Where are the electrons of Bk³⁷⁺?

The berkelium ion Bk³⁷⁺ has 60 electrons and a fixed nucleus, with H = Σᵢ(−½∇ᵢ² − 97/rᵢ) + W (continuum, nonrelativistic, atomic units), where W sums 1/rᵢⱼ over 1770 pairs. Let n count the electrons within R of the nucleus. Bound ⟨n⟩ in an exact ground state, of energy E, for R = 0.021, 0.07, 0.18, 0.33 and 0.56 bohr.

Bounds are rounded outwards (lower ones down, upper ones up). The gap and percentages come from the printed numbers.

The Hartree–Fock determinant [Kr] 4d¹⁰ 4f¹⁴ ¹S gives E ≤ −28438. So for any number t, a lower bound L on H + tn gives, in the ground state, t⟨n⟩ ≥ L − E ≥ L + 28438. Smearing the 60 electrons to Gaussians of width s lowers their repulsion, and their difference from a screening charge (charges q shaped like exp(−r²/a²)) has a positive Coulomb energy. Dropping that square gives Onsager's inequality W ≥ Σᵢu(rᵢ) − D, with u(r) = maxₛ[Σq erf(r/√(a² + s²))/r − 1/(√(2π)s)] and D = ΣΣqq′/√(π(a² + a′²)). That leaves independent electrons, whose lowest levels we add up. At t = 0, (q, a) = (1.6, 0.015), (6.1, 0.042), (15.8, 0.11), (36.2, 0.27) gives D ≤ 8057.91 (the unrounded sum of self-energies near 68.1, 353, 905, 1936 and cross terms near 247, 257, 242, 924, 912, 2214). At a few radii, with one term for each Gaussian and the smeared electron's self-energy last, adding the terms as rounded:

r | best s | u(r) | screened charge 97 − ru
0.01 | 0.011 | 88 + 156 + 161 + 151 − 36 = 520 | 91.8
0.02 | 0.013 | 68 + 146 + 159 + 151 − 31 = 493 | 87.1
0.05 | 0.022 | 31.7 + 105.4 + 149.0 + 149.1 − 18.1 = 417.1 | 76.1
0.1 | 0.036 | 16.0 + 60.4 + 123.0 + 143.5 − 11.1 = 331.8 | 63.8
0.2 | 0.060 | 8.0 + 30.5 + 77.1 + 125.5 − 6.6 = 234.5 | 50.1
0.5 | 0.16 | 3.20 + 12.20 + 31.59 + 70.64 − 2.49 = 115.14 | 39.4
1 | 0.40 | 1.60 + 6.10 + 15.79 + 36.08 − 1.00 = 58.57 | 38.4

Lower bounds on the filled levels of −½∇² − 97/r + u are 1s² −4199.95, 2s² −780.01, 2p⁶ −759.55, 3s² −234.87, 3p⁶ −224.41, 3d¹⁰ −204.46, 4s² −93.03, 4p⁶ −87.98, 4d¹⁰ −78.41, 4f¹⁴ −65.03, so E ≥ −20786.48 − 8057.91 ≥ −28845. That gap, 407 or 1.4% of the upper bound's size, gets divided by t, so t can't be small, while a large t distorts the atom.

The term tn is a barrier of radius R for t > 0, which bounds the count from below, and a well for t < 0, which bounds it from above. The screening is refitted each time. The table has the best t tried from a round series, and, if that gives information, a smaller and a larger one.

R | t | L | count
0.021 | 1000 | −26899 | ≥ 1.5
0.021 | 2000 | −25163 | ≥ 1.6
0.021 | 5000 | −21555 | ≥ 1.3
0.021 | −700 | −30342 | ≤ 2.8
0.021 | −1500 | −32212 | ≤ 2.6
0.021 | −3000 | −36323 | ≤ 2.7
0.07 | 200 | −26936 | ≥ 7.5
0.07 | 500 | −24454 | ≥ 7.9
0.07 | 1000 | −21606 | ≥ 6.8
0.07 | −150 | −30415 | ≤ 13.2
0.07 | −300 | −32121 | ≤ 12.3
0.07 | −700 | −37463 | ≤ 12.9
0.18 | 70 | −26982 | ≥ 20.8
0.18 | 150 | −25086 | ≥ 22.3
0.18 | 300 | −22472 | ≥ 19.8
0.18 | −70 | −30908 | ≤ 35.3
0.18 | −150 | −33584 | ≤ 34.4
0.18 | −300 | −39477 | ≤ 36.8
0.33 | 30 | −27532 | ≥ 30.2
0.33 | 70 | −26051 | ≥ 34.1
0.33 | 150 | −23564 | ≥ 32.4
0.33 | −50 | −31363 | ≤ 58.5
0.33 | −100 | −34102 | ≤ 56.7
0.33 | −200 | −39829 | ≤ 57.0
0.56 | 20 | −27670 | ≥ 38.4
0.56 | 50 | −26071 | ≥ 47.3
0.56 | 100 | −24086 | ≥ 43.5
0.56 | −1000 | −88779 | ≤ 60.4 (no information)

For the barrier of height 500 and radius 0.07, (q, a) = (1.8, 0.016), (3.5, 0.045), (18.5, 0.12), (36.2, 0.29) gives D ≤ 7307.33 and, per electron, the lower bounds 1s² −3759.54, 2s² −561.12, 2p⁶ −477.82, 3s² −193.27, 3d¹⁰ −187.88, 3p⁶ −176.93, 4s² −81.87, 4p⁶ −76.31, 4d¹⁰ −73.03, 4f¹⁴ −68.50, so H + tn ≥ −17146.06 − 7307.33 ≥ −24454. Hence ⟨n⟩ ≥ (−24454 + 28438)/500 ≥ 7.9.

For the well of depth 300 and radius 0.07, (q, a) = (1.6, 0.014), (7.4, 0.043), (14, 0.095), (36.9, 0.26) gives D ≤ 8703.89 and, per electron, the lower bounds 1s² −4457.04, 2p⁶ −972.94, 2s² −957.05, 3s² −250.25, 3p⁶ −238.02, 3d¹⁰ −235.23, 4s² −96.17, 4p⁶ −90.80, 4d¹⁰ −85.89, 4f¹⁴ −62.39, so H + tn ≥ −23416.24 − 8703.89 ≥ −32121. Hence ⟨n⟩ ≤ (−32121 + 28438)/(−300) ≤ 12.3.

Taking the best rows, and that the count lies between 0 and 60:

R | subshells with ⟨r⟩ < R | determinant's count | certified count | enclosed charge 97 − ⟨n⟩
0.021 | 1s | 2.0 | 1.6 to 2.6 | 94.4 to 95.4
0.07 | 1s 2s 2p | 10.0 | 7.9 to 12.3 | 84.7 to 89.1
0.18 | 1s 2s 2p 3s 3p 3d | 27.6 | 22.3 to 34.4 | 62.6 to 74.7
0.33 | 1s 2s 2p 3s 3p 3d 4d 4f | 45.9 | 34.1 to 56.7 | 40.3 to 62.9
0.56 | 1s 2s 2p 3s 3p 3d 4s 4p 4d 4f | 59.0 | 47.3 to 60.0 | 37.0 to 49.7

The intervals span 50%, 44%, 44%, 49% and 22% of the determinant's counts. On average at most 12.7 electrons lie beyond 0.56 bohr.